Temple's inequality for a quadratic-plus-quartic potential in two dimensions

(a) A particle in two dimensions has H = −∇² + V with V = r⁴/4 + r²/2 (ħ²/2m = 1). E₀ is its lowest energy with angular momentum ℓ = 2. Enclose E₀ from the mean and variance of H in simple states, with a proved bound on the next level.
(b) As in (a), with V = 2r⁴ + r²/2.
(c) As in (a), with V = 4r⁴ + r²/2.

Bounds are rounded outwards (lower ones down, upper ones up), and energy variances are rounded up. Gaps and percentages come from the rounded numbers as printed.

(a) Writing ψ = r²e^(2iθ)f(r) makes f a radial function in 6 dimensions, with ∇²f = f″ + 5f′/r and weight r⁵.

Let E₁ be the next level in this sector. The harmonic potential V₀ = 9r²/4 has levels eₙ = (3/2)(4n + 6). Since
  V − V₀ + 49/16 = r⁴/4 − 7r²/4 + 49/16 = (1/4)(r² − 7/2)² ≥ 0
min–max gives E₁ ≥ 15 − 49/16 = 191/16.

If E₁ ≥ ρ, then (H − E₀)(H − ρ) ≥ 0, so a state of mean energy η < ρ and variance σ² gives Temple's bounds η − σ²/(ρ − η) ≤ E₀ ≤ η. Take ρ = 191/16.

For f = φ = e^(−7r²/10), (H − 42/5)f = (r⁴/4 − 73r²/50)φ. Averaging over the normalized φ², ⟨rⁿ⁺²⟩/⟨rⁿ⟩ = 5(n + 6)/14, so ⟨r²⟩ = 15/7, ⟨r⁴⟩ = 300/49, ⟨r⁶⟩ = 7500/343 and ⟨r⁸⟩ = 225000/2401. Then
  (f, (H − 42/5)f) = ⟨r⁴/4 − 73r²/50⟩ = 75/49 − 219/70 = −783/490
  ‖(H − 42/5)f‖² = ⟨r⁸/16 − 73r⁶/100 + 5329r⁴/2500⟩ = 28125/4802 − 5475/343 + 15987/1225 = 353601/120050
so η = 42/5 − 783/490 = 3333/490 and σ² = 353601/120050 − (783/490)² < 0.392. Thus E₀ ≥ 3333/490 − 0.392/(191/16 − 3333/490) > 6.725.

So 6.725 ≤ E₀ ≤ 6.803, a gap of 1.2% of the height above the bottom of the well. Numerically (uncertified) E₀ ≈ 6.7729. On the same scale the lower bound misses it by 0.71%, and the upper by 0.44%. With the numerical E₁ ≈ 13.10 for ρ, this state would give about 6.7398 (uncertified).

(b) The harmonic potential V₀ = 9r² has levels eₙ = 3(4n + 6). Since
  V − V₀ + 73/8 = 2r⁴ − 17r²/2 + 73/8 = 2(r² − 17/8)² + 3/32 ≥ 0
min–max gives E₁ ≥ 30 − 73/8 = 167/8.

Take ρ = 167/8.

For f = φ = e^(−5r²/4), (H − 15)f = (2r⁴ − 23r²/4)φ. Averaging over the normalized φ², ⟨rⁿ⁺²⟩/⟨rⁿ⟩ = (n + 6)/5, so ⟨r²⟩ = 6/5, ⟨r⁴⟩ = 48/25, ⟨r⁶⟩ = 96/25 and ⟨r⁸⟩ = 1152/125. Then
  (f, (H − 15)f) = ⟨2r⁴ − 23r²/4⟩ = 96/25 − 69/10 = −153/50
  ‖(H − 15)f‖² = ⟨4r⁸ − 23r⁶ + 529r⁴/16⟩ = 4608/125 − 2208/25 + 1587/25 = 1503/125
so η = 15 − 153/50 = 597/50 and σ² = 1503/125 − (153/50)² = 6651/2500. Thus E₀ ≥ 597/50 − (6651/2500)/(167/8 − 597/50) > 11.642.

For f = (1 + 2r²/3)φ with φ = e^(−5r²/3), (H − 12)f = (4r⁶/3 − 137r⁴/27 + 65r²/18)φ. Averaging over the normalized φ², ⟨rⁿ⁺²⟩/⟨rⁿ⟩ = 3(n + 6)/20, so ⟨r²⟩ = 9/10, ⟨r⁴⟩ = 27/25, ⟨r⁶⟩ = 81/50, ⟨r⁸⟩ = 729/250, ⟨r¹⁰⟩ = 15309/2500 and ⟨r¹²⟩ = 45927/3125. Then
  ‖f‖² = ⟨4r⁴/9 + 4r²/3 + 1⟩ = 12/25 + 6/5 + 1 = 67/25
  (f, (H − 12)f) = ⟨8r⁸/9 − 166r⁶/81 − 8r⁴/3 + 65r²/18⟩ = 324/125 − 83/25 − 72/25 + 13/4 = −179/500
  ‖(H − 12)f‖² = ⟨16r¹²/9 − 1096r¹⁰/81 + 25789r⁸/729 − 8905r⁶/243 + 4225r⁴/324⟩ = 81648/3125 − 51786/625 + 25789/250 − 1781/30 + 169/12 = 42841/37500
so η = 12 + (−179/500)/(67/25) = 15901/1340 and σ² = (42841/37500)/(67/25) − (179/1340)² < 0.409. Thus E₀ ≥ 15901/1340 − 0.409/(167/8 − 15901/1340) > 11.821.

So 11.821 ≤ E₀ ≤ 11.867, a gap of 0.39% of the height above the bottom of the well. Numerically (uncertified) E₀ ≈ 11.8462. On the same scale the lower bounds 11.642 and 11.821 miss it by 1.7% and 0.21%, and the upper bounds 11.940 and 11.867 by 0.79% and 0.18%. With the numerical E₁ ≈ 23.87 for ρ, the last state would give about 11.8323 (uncertified).

(c) The harmonic potential V₀ = 9r² has levels eₙ = 3(4n + 6). Since
  V − V₀ + 37/8 = 4r⁴ − 17r²/2 + 37/8 = 4(r² − 17/16)² + 7/64 ≥ 0
min–max gives E₁ ≥ 30 − 37/8 = 203/8.

Take ρ = 203/8.

For f = φ = e^(−5r²/3), (H − 20)f = (4r⁴ − 191r²/18)φ. Averaging over the normalized φ², ⟨rⁿ⁺²⟩/⟨rⁿ⟩ = 3(n + 6)/20, so ⟨r²⟩ = 9/10, ⟨r⁴⟩ = 27/25, ⟨r⁶⟩ = 81/50 and ⟨r⁸⟩ = 729/250. Then
  (f, (H − 20)f) = ⟨4r⁴ − 191r²/18⟩ = 108/25 − 191/20 = −523/100
  ‖(H − 20)f‖² = ⟨16r⁸ − 764r⁶/9 + 36481r⁴/324⟩ = 5832/125 − 3438/25 + 36481/300 = 46109/1500
so η = 20 − 523/100 = 1477/100 and σ² = 46109/1500 − (523/100)² < 3.39. Thus E₀ ≥ 1477/100 − 3.39/(203/8 − 1477/100) > 14.45.

So 14.45 ≤ E₀ ≤ 14.77, a gap of 2.2% of the height above the bottom of the well. Numerically (uncertified) E₀ ≈ 14.649. On the same scale the lower bound misses it by 1.4%, and the upper by 0.83%. With the numerical E₁ ≈ 29.70 for ρ, this state would give about 14.543 (uncertified).